Partition function of an Ising spin glass on a 3×3 torus

Spins σ = ±1 on sites a to i have H = −ΣJσσ′ over 18 bonds.
J = 1: be, ci, ef, gh, gi
J = −1: ac, ad, ag, bh, cf, de, dg, fi, hi
J = 3: ab, eh
J = −3: bc, df
Bound ln Z at kT = 3.

Bounds are rounded outwards (lower ones down, upper ones up), and the gaps between them come from the printed numbers.

As a trial state, keep only the tree ab, bc, cf, de, df, eh, fi, gh. Correlations multiply along it, with t₁ = tanh(1/3) = 0.3215 and t₃ = tanh(1) = 0.7616, so the other bonds' J⟨σσ⟩ are: ac via b, t₃²; ad via bcf, t₁t₃³; ag via bcfdeh, −t₁³t₃⁴; be via cfd, t₁²t₃²; bh via cfde, −t₁²t₃³; ci via f, t₁²; dg via eh, t₁²t₃; ef via d, t₁t₃; gi via hedf, −t₁³t₃²; hi via edf, t₁²t₃². Gibbs–Bogoliubov adds (t₁² + t₁t₃ + t₃² + t₁²t₃ + 2t₁²t₃² + t₁t₃³ − t₁³t₃² − t₁²t₃³ − t₁³t₃⁴)/T to 9 ln 2 + 4 ln cosh(1) + 4 ln cosh(1/3), so ln Z ≥ 8.589. Retuning the tree's correlations gives 8.793, with de moving most, to −0.67.

If a random tree contains each bond with probability ρ, then H is the mean of tree models with couplings J/ρ, and convexity bounds ln Z from above. With the three trees
ab, ac, be, bh, cf, df, fi, gi
ab, ad, bc, df, ef, eh, gh, hi
ab, ag, bc, ci, de, df, dg, eh
equally likely, ln Z ≤ 9 ln 2 + (20/3) ln cosh(1) + (4/3) ln cosh(3/2) ≤ 10.271. Weighting all spanning trees by Π|J| makes ρ = |J| times the effective resistance: it runs from 22/73 on ac to 12/17 on eh. The unrounded values give 10.343.

Any n sites can hold Σρ ≤ n − 1, and within that limit the best ρ evens out |J|/ρ. Taking the densest part each time, and then contracting it, gives ab, ac, bc, with Σ|J| = 7 for two tree bonds; then the rest, with Σ|J| = 19 for six tree bonds. So ln Z ≤ 9 ln 2 + 2 ln cosh(7/6) + 6 ln cosh(19/18) ≤ 10.231, whatever the signs.

Splitting Z by the relative signs of some spins merges them into one, which feels the sum of their fields. Each line bounds one branch's ln Z with its own best ρ, after any constant ΣJσσ′/T among the merged spins.
e = h: field −d + f + g − i; 1 + 8 ln 2 + 2 ln cosh(7/6) + ln cosh(1) + 4 ln cosh(11/12) ≤ 9.59845
e = −h: field 2b − d + f − g + i; −1 + 8 ln 2 + 2 ln cosh(7/6) + 5 ln cosh(16/15) ≤ 8.10461
e = h = g: field −a − 2d + f; 4/3 + 7 ln 2 + 2 ln cosh(7/6) + 3 ln cosh(1) + ln cosh(2/3) ≤ 8.8264
e = h = −g: field a + f − 2i; 2/3 + 7 ln 2 + 2 ln cosh(7/6) + ln cosh(1) + 3 ln cosh(8/9) ≤ 8.1404
e = −h = g: field −a + 2b − 2d + f + 2i; −4/3 + 7 ln 2 + 6 ln cosh(11/9) ≤ 7.1925
e = −h = −g: field a + 2b + f; −2/3 + 7 ln 2 + 2 ln cosh(7/6) + 3 ln cosh(1) + ln cosh(2/3) ≤ 6.8264
e = h = g = d: field −2a − 2f; 2/3 + 6 ln 2 + 2 ln cosh(7/6) + 2 ln cosh(5/6) + ln cosh(2/3) ≤ 6.7916
e = h = g = −d: field 4f; 2 + 6 ln 2 + ln cosh(4/3) + 2 ln cosh(7/6) + 2 ln cosh(1/2) ≤ 8.2387
e = h = −g = d: field −2f − 2i; 2/3 + 6 ln 2 + 2 ln cosh(7/6) + 2 ln cosh(5/6) + ln cosh(2/3) ≤ 6.7916
e = h = −g = −d: field 2a + 4f − 2i; 2/3 + 6 ln 2 + ln cosh(4/3) + 4 ln cosh(7/6) ≤ 7.7973
e = −h = g = d: field −2a + 2b − 2f + 2i; −2 + 6 ln 2 + 3 ln cosh(11/9) + 2 ln cosh(7/6) ≤ 5.1279
e = −h = g = −d: field 2b + 4f + 2i; −2/3 + 6 ln 2 + ln cosh(4/3) + 4 ln cosh(7/6) ≤ 6.4639
e = −h = −g = d: field 2b − 2f; −2/3 + 6 ln 2 + 2 ln cosh(7/6) + 2 ln cosh(5/6) + ln cosh(2/3) ≤ 5.4583
e = −h = −g = −d: field 2a + 2b + 4f; −2/3 + 6 ln 2 + 4 ln cosh(4/3) + ln cosh(2/3) ≤ 6.5292
The table sums Z over these branches and those of further splits, giving each its own retuned tree for the lower bound. The spins are picked greedily for the upper bound, in an untimed search. Gaps are relative to ln Z − 9 ln 2, which by enumeration is 2.749.
spins merged | ln Z ≥ | ln Z ≤ | gap | time
eh | 8.820 | 9.801 | 36% | 0.1 s
ehg | 8.890 | 9.433 | 20% | 0.1 s
ehgd | 8.930 | 9.183 | 9.2% | 0.2 s
ehgdc | 8.967 | 9.113 | 5.3% | 0.4 s
ehgdcf | 8.978 | 9.050 | 2.6% | 0.5 s

Of six rings of 3 bonds, adg, beh and ghi are frustrated; of nine rings of 4 bonds, bcih and dfig are frustrated. Enumeration gives the levels −20 (×4), −16 (×10), −12 (×26), −8 (×60), … and ln Z = 8.987. Bethe's choice ρ = 1 gives 8.737, which the bounds already show to be too low. At other temperatures, without branching, ln Z is bounded as follows.
T | tree ≥ | exact | reweighted ≤
12 | 6.38 | 6.42 | 6.53
6 | 6.84 | 6.95 | 7.37
3/2 | 14.80 | 14.91 | 18.14
3/4 | 28.05 | 28.07 | 35.37